Stark shift of 1-bromocyclopentene at 60 kV/cm

Treat 1-bromocyclopentene (SMILES BrC1=CCCC1), in one puckered conformation, as a rigid rotor with principal axes a, b and c, ignoring nuclear spin and any torsion or inversion (whose tunnelling can average away a component of a real dipole). Its calculated dipole (B3LYP/def2-SVPD) is 1.98 D along the a axis, 0.04 D along the b axis and 0.09 D along the c axis. With no angular momentum about the field, a state is a function of the field's direction n = (x, y, z) in the frame (a, b, c). In GHz, with its rounded rotational constants, a coupling of 0.5034 per D·kV/cm and L = −i n×∇ on the unit sphere,

H = 7.15 L_x² + 1.19 L_y² + 1.04 L_z² − 59.8x − 1.2y − 2.7z.

Bound its lowest eigenvalue E, and how well 60 kV/cm orients the dipole. All claims are about this model, not about experiment.

Bounds, including derived ones and any figure marked "at least", are rounded outwards (lower ones down, upper ones up), and the field term's minimum is rounded down. Gaps and percentages come from the printed bounds.

The field term alone gives E ≥ −59.8730. To use the kinetic energy, take Barta's bound E ≥ min Hψ/ψ with ψ = exp(k·n). The linear part of this local energy is (2.23k_x − 59.8)x + (8.19k_y − 1.2)y + (8.34k_z − 2.7)z, and the rest is −7.15(n×k)_x² − 1.19(n×k)_y² − 1.04(n×k)_z². Cancelling the linear part, with k ≈ (26.8, 0.147, 0.324), proves E ≥ −857, worse than before. The better choice k = (4.77, 0.06, 0.145) has

Hψ/ψ ≈ −49.1629x − 0.7086y − 1.4907z − 0.0288x² + 0.5953xy + 1.6461xz − 23.8133y² + 0.1244yz − 27.1017z².

Add 27.134(x² + y² + z² − 1), which is zero, and complete the squares:

27.11(x + 0.01098y + 0.03037z − 0.9069)² + 3.317(y + 0.01603z − 0.02543)² + 0.006464(z + 0.3759)² − 49.4297.

Done in exact fractions, this gives E ≥ −49.430.

From above, k = (5.17, 0.07, 0.15) has |⟨n⟩| = coth 2|k| − 1/(2|k|) = 0.90333774, with |k| = 5.1726492, and energy (0.90333774/5.1726492)(1.115·5.17² + 4.095·0.07² + 4.17·0.15² − 59.8·5.17 − 1.2·0.07 − 2.7·0.15). Hence E ≤ −48.8527.

For a convergent ladder, keep the spherical harmonics up to J, and within the rest replace the field term by its minimum, about −59.8730. That lowers H and leaves only shell J + 1 coupled; higher shells lie above 1.04(J + 2)(J + 3) − 59.8730. At J = 0 the coupled levels solve E = −59.8²/[3(−57.64 − E)] − 1.2²/[3(−51.68 − E)] − 2.7²/[3(−51.53 − E)], and the bound is the least of all these.

J | lower | Ritz (upper) | gap/|E| | time
0 | −74 | 0 | 151% | 5 ms
1 | −71 | −33 | 78% | 4 ms
2 | −65 | −43 | 45% | 5 ms
3 | −57.1 | −47.4 | 20% | 5 ms
4 | −50.5 | −48.5 | 4.1% | 7 ms
5 | −48.98 | −48.81 | 0.35% | 10 ms
6 | −48.869 | −48.857 | 0.025% | 10 ms
7 | −48.86253 | −48.86182 | 0.0015% | 20 ms
8 | −48.862205 | −48.862172 | 6.8×10⁻⁵% | 20 ms
9 | −48.862193 | −48.862191 | 4.1×10⁻⁶% | 30 ms

So the exponentials miss E by 1.2% from below and 0.019% from above, and the ladder passes them at J = 5 and J = 6. Second-order perturbation theory, −(59.8²/2.23 + 1.2²/8.19 + 2.7²/8.34)/3 = −535, is too low by at least 480. Harmonic libration about the field, with quanta 11.22 and 11.95, gives half their sum less 59.8730, or −48.29, too high by at least 0.57. Taken alone, the dipole along a gives [−48.820, −48.819], the dipole along b gives [−0.058364, −0.058363] and the dipole along c gives [−0.28554, −0.28553]; their sum is too low by at least 0.30.

E is concave in the field, and its slope against the relative field is −√(59.8² + 1.2² + 2.7²)⟨cos⟩, for the angle between dipole and field. At 59.4 and 60.6 kV/cm it is at least −48.32157 and −49.40311, against at most −48.86219 midway. So (−48.32157 + 48.86219)/0.01 ≤ √(59.8² + 1.2² + 2.7²)⟨cos⟩ ≤ (−48.86219 + 49.40311)/0.01, and for 1-bromocyclopentene ⟨cos⟩ lies in [0.90294, 0.90345]. The last Ritz state has ⟨n⟩ = (0.903, 0.012, 0.027), uncertified, for a dipole along (0.999, 0.02, 0.045). The next eigenvalue of this H, 2.23 above E without a field, lies in [−31.63542, −31.63538] by the last row's matrices, which is 17.2267 to 17.2269 above it.

Gaps and ratios use the printed bounds unless stated. Intermediate decimals and uncertified values are each rounded from full precision. The comparisons with E use the table's best bounds, which are tighter than the worked exponentials'.